Stretching zero-point energy of HBaF

Consider the 2 bonds of HBaF, leaving out all other motion: 1 is Ba–F (2.199 Å, a = 1.33 Å⁻¹); 2 is Ba–H (2.310 Å, a = 0.951 Å⁻¹). With Δrᵢ a bond's extension and aᵢ its Morse parameter, let xᵢ = aᵢΔrᵢ ∈ ℝ, pᵢ = −i∂/∂xᵢ and yᵢ = 1 − exp(−xᵢ). Wilson's kinetic matrix and B3LYP/def2-TZVPP force constants, rounded and without couplings under 0.4%, give symmetric matrices g and f. In cm⁻¹, H = p·gp + y·fy, with

p·gp = 1.79p₁² + 15.2p₂² − 0.14p₁p₂,
y·fy = 28100y₁² + 19900y₂² + 3700y₁y₂.

Bound its lowest eigenvalue E. All claims are about this model, not about experiment.

Bounds, including any figure marked "at least" or "at most", are rounded outwards (lower ones down, upper ones up); within lower bounds, ε and d·η/2 are rounded up, and the bonds' energies down, while the full N is shrunk slightly. The percentages below come from the printed numbers.

Uncoupled, each bond would be a Morse oscillator with energy √(gᵢᵢfᵢᵢ) − gᵢᵢ/4, in all 223.8269 + 546.1818 = 770.0087. Since |2gᵢⱼpᵢpⱼ| ≤ ε(gᵢᵢpᵢ² + gⱼⱼpⱼ²) for ε = |gᵢⱼ|/√(gᵢᵢgⱼⱼ), and likewise for f, paying for the cross terms leaves the shares (0.986, 0.986) of the gᵢᵢ and (0.921, 0.921) of the fᵢᵢ. So E ≥ 213.28 + 520.35 = 733.63, and with one quantum in bond 1 the next level is at least 1157.54.

Completing a square with any vector field F(x) gives p·gp ≥ div F − F·g⁻¹F. Take F = N(y − η) for a matrix N with diagonal d, so that div F = Σdᵢ(1 − yᵢ), and put η = f⁻¹d/2. What remains is a quadratic form, and

E ≥ tr N − d·η/2 whenever f − Nᵀg⁻¹N ⪰ 0.

For N = diag(212.6, 538) that matrix has the pivots 2840, 3.47, and E ≥ 750.6 − 3.88. The choice N = √(gf) makes the matrix vanish. Its trace is half the sum of the harmonic frequencies 447.1, 1100.1, which before their rounding is at least 773.5860. It has d = (223.80, 549.79) and η = (0.00309, 0.0135), whose unrounded values give d·η/2 ≤ 4.0643. A rounded version that passes the test exactly is N = [223.79, 2.48; 33.81, 549.78], which gives 769.505.

From above, take the product of exp(−bᵢ(1 − mᵢ)xᵢ + bᵢyᵢ), with b = (125.3, 36.18) and means ⟨y⟩ = m = (0.0031, 0.0135). Its energy is 383.052 (kinetic) + 383.084 (variances) + 4.052 (m·fm). Ritz's method multiplies it by polynomials in y. Each distance below is to the best opposite bound, 769.523460 or 769.523463, relative to the anharmonic correction 4.0643.

method | bound | distance | time
N diagonal | ≥ 746.72 | 561% | 20 ms
N full (4 entries) | ≥ 769.5217 | 0.043% | <1 ms
degree 0 (1 function) | ≤ 770.19 | 16% | 10 ms
degree 2 (6 functions) | ≤ 769.5301 | 0.16% | 10 ms
degree 4 (15 functions) | ≤ 769.523487 | 0.00066% | 10 ms
degree 6 (28 functions) | ≤ 769.523463 | 7.4×10⁻⁵% | 20 ms

Temple's inequality, with the variance 0.0004824 at degree 6 and the next level's bound 1157.54, gives E ≥ 769.523460. That beats the full N. So 769.523460 ≤ E ≤ 769.523463 for HBaF, and the uncoupled value is too high by at least 0.48.

Relative to the diagonal, bonds 1 and 2 are coupled by −0.013 in g and 0.078 in f, and their y's have correlation −0.042 in the Ritz state. Ignoring it costs at most 23 from below (N diagonal) and at most 0.67 from above (a product).

For other masses, recalculate the full N, and the Ritz value at degree 6 with b and m adapted to the new g. A deuteron on bond 2 makes g₂₂ = 7.64 and 611.2965 ≤ E ≤ 611.2981.

Gaps and ratios use the printed bounds unless stated. Intermediate decimals and uncertified values are each rounded from full precision. The final lower bound is from Temple's inequality. The rounded N that is printed proves less.